Linear HHeH³⁺ along a magnetic field of 4.7e9 T

Nuclei of charges 1, 2 and 1 are fixed on the z axis at −0.05, 0 and 0.05, at distances r₁, r₂ and r₃ from the electron. In atomic units the nonrelativistic electron has H = ½(p + A)² − 10000 − 1/r₁ − 2/r₂ − 1/r₃, with A = 10000(−y, x, 0), so B = 20000, and the lowest Landau level is at 0. In the 3D continuum, enclose E, the lowest level with L_z = 0.

Bounds, including those on constants and percentages, are rounded outwards (lower ones down, upper ones up), as are the least and greatest depths. Gaps and percentages come from the printed numbers.

A share 0.04 of p²/2 holds the united charge's level n = 1 at −8/0.04, and lowers the Landau level by 10000(1 − √0.96) ≈ 202.04, so E ≥ −403.

The Landau level n costs 20000n. Let Vₙ(z) be the attraction's element between levels 0 and n. A unit charge at the origin has V₀ = 100·g, with ζ = 100·|z| and g = √π exp(ζ²) erfc ζ. That peaks at √(10000π) ≤ 178, where (Vₙ/V₀)² = 1/4, 9/64 and 25/256 for n = 1, 2, 3, and falls as 1/|z| − 0.00005/|z|³. On n ≥ 1, a computed matrix norm gives 1/r ≤ 1.61n√B, so the attraction uses at most 4·1.61/√20000 ≤ 0.046 of those levels' cost. Completing the square on them puts E between the lowest levels of the 1D wells V₀ (of all the nuclei) and
  W = V₀ + Y/0.954,  Y = Σ Vₙχₙ over all n ≥ 1.
Freezing z gives χₙ = Vₙ/(20000n), and Schur's test allows the smoothed χₙ = (20000n + ½p_z²)⁻¹Vₙ. The table's Y is summed from unrounded Vₙ.
z | axial attraction | V₀ | V₁ | V₂ | frozen Y | smoothed Y
0 | ∞ | 394 | 178 | 130 | 2.8 | 1.4
0.025 | 133 | 125 | 6.74 | 0.99 | 0.0023 | 0.0035
0.05 | ∞ | 226 | 89.4 | 67 | 0.70 | 0.36
0.0525 | 448 | 184 | 52.5 | 32 | 0.18 | 0.15
0.055 | 246 | 154 | 32.4 | 17 | 0.062 | 0.066
0.06 | 142 | 118 | 14.1 | 5.0 | 0.011 | 0.015
0.07 | 86.9 | 81.9 | 4.01 | 0.73 | 8.2e-4 | 0.0013
0.1 | 46.7 | 46.2 | 0.470 | 0.020 | 1.1e-5 | 1.2e-5
0.25 | 16.3 | 16.3 | 0.0144 | 4.1e-5 | 1.0e-8 | 1.0e-8

The nodes of u″ = −q²u, q² = 2(depth + ε), count the levels below ε. Take ε = −128 with the frozen W's greatest depth in each step, and ε = −83 with V₀'s least. Start from u′(0) = 0, by symmetry, and carry q and u′/u unrounded.
z | greatest | q | final u′/u | least | q | final u′/u
0 to 0.003 | 397 | 23.2 | −1.62 | 299 | 20.8 | −1.30
0.003 to 0.007 | 301 | 18.6 | −3.02 | 226 | 16.9 | −2.46
0.007 to 0.012 | 227 | 14.1 | −4.08 | 175 | 13.6 | −3.42
0.012 to 0.02 | 176 | 9.80 | −5.01 | 136 | 10.3 | −4.39
0.02 to 0.038 | 137 | 4.24 | −5.86 | 121 | 8.72 | −6.27
0.038 to 0.046 | 172 | 9.38 | −6.89 | 129 | 9.59 | −7.38
0.046 to 0.052 | 228 | 14.1 | −8.45 | 171 | 13.3 | −8.83
0.052 to 0.059 | 192 | 11.3 | −9.93 | 123 | 8.94 | −10.0
0.059 to 0.07 | 124 | 2.83i | −11.1 | 81.7 | 1.61i | −11.2
0.07 to 0.1 | 82 | 9.59i | −12.4 | 46 | 8.60i | −13.5
Beyond 0.1 the depths 46.2 and 0 add a node if u′/u < −12.8 and −12.9. With 0 and 1 nodes in z > 0, −128 ≤ E ≤ −83.

With fine steps, and χ₁ to χ_N smoothed and used in the trial f(z)(|0⟩ + Σχₙ|n⟩):
N | lower | upper | gap/binding | seconds
0 | −104.16 | −104.04 | 0.12% | 0.6
1 | −104.141 | −104.099 | 0.040% | 0.6
3 | −104.136 | −104.114 | 0.021% | 0.7
10 | −104.134 | −104.119 | 0.014% | 0.7
40 | −104.134 | −104.120 | 0.013% | 0.7
Relative gaps use the electron's binding energy at the best upper bound, 104.12, or about 2830 eV. The adiabatic approximation, which keeps V₀ alone, has its level between −104.050 and −104.043. So the fine steps account for a gap of at most 0.0068%, and that approximation misses between 0.067% and 0.088% of the binding. The binding energy is overstated 3.9 times by the shared kinetic energy.

The adiabatic state has ⟨V₀⟩ ≈ 136 and √⟨z²⟩ ≈ 0.0666 (uncertified), and rms distance from the axis √(2/20000) ≈ 0.0100.

At spacing R the nuclei repel with (9/2)/R:
R | E from | to | total from | to
0.0125 | −126.77 | −126.74 | 233.23 | 233.26
0.025 | −119.31 | −119.28 | 60.69 | 60.72
0.0375 | −111.43 | −111.40 | 8.57 | 8.60
0.05 | −104.14 | −104.12 | −14.14 | −14.12
0.075 | −92.04 | −92.02 | −32.04 | −32.02
0.1 | −82.87 | −82.85 | −37.87 | −37.85
0.2 | −63.11 | −63.10 | −40.61 | −40.60
These points don't bracket a minimum. A lone He⁺ with L_z = 0 has its lowest level between −47.50 and −47.49, below every total here.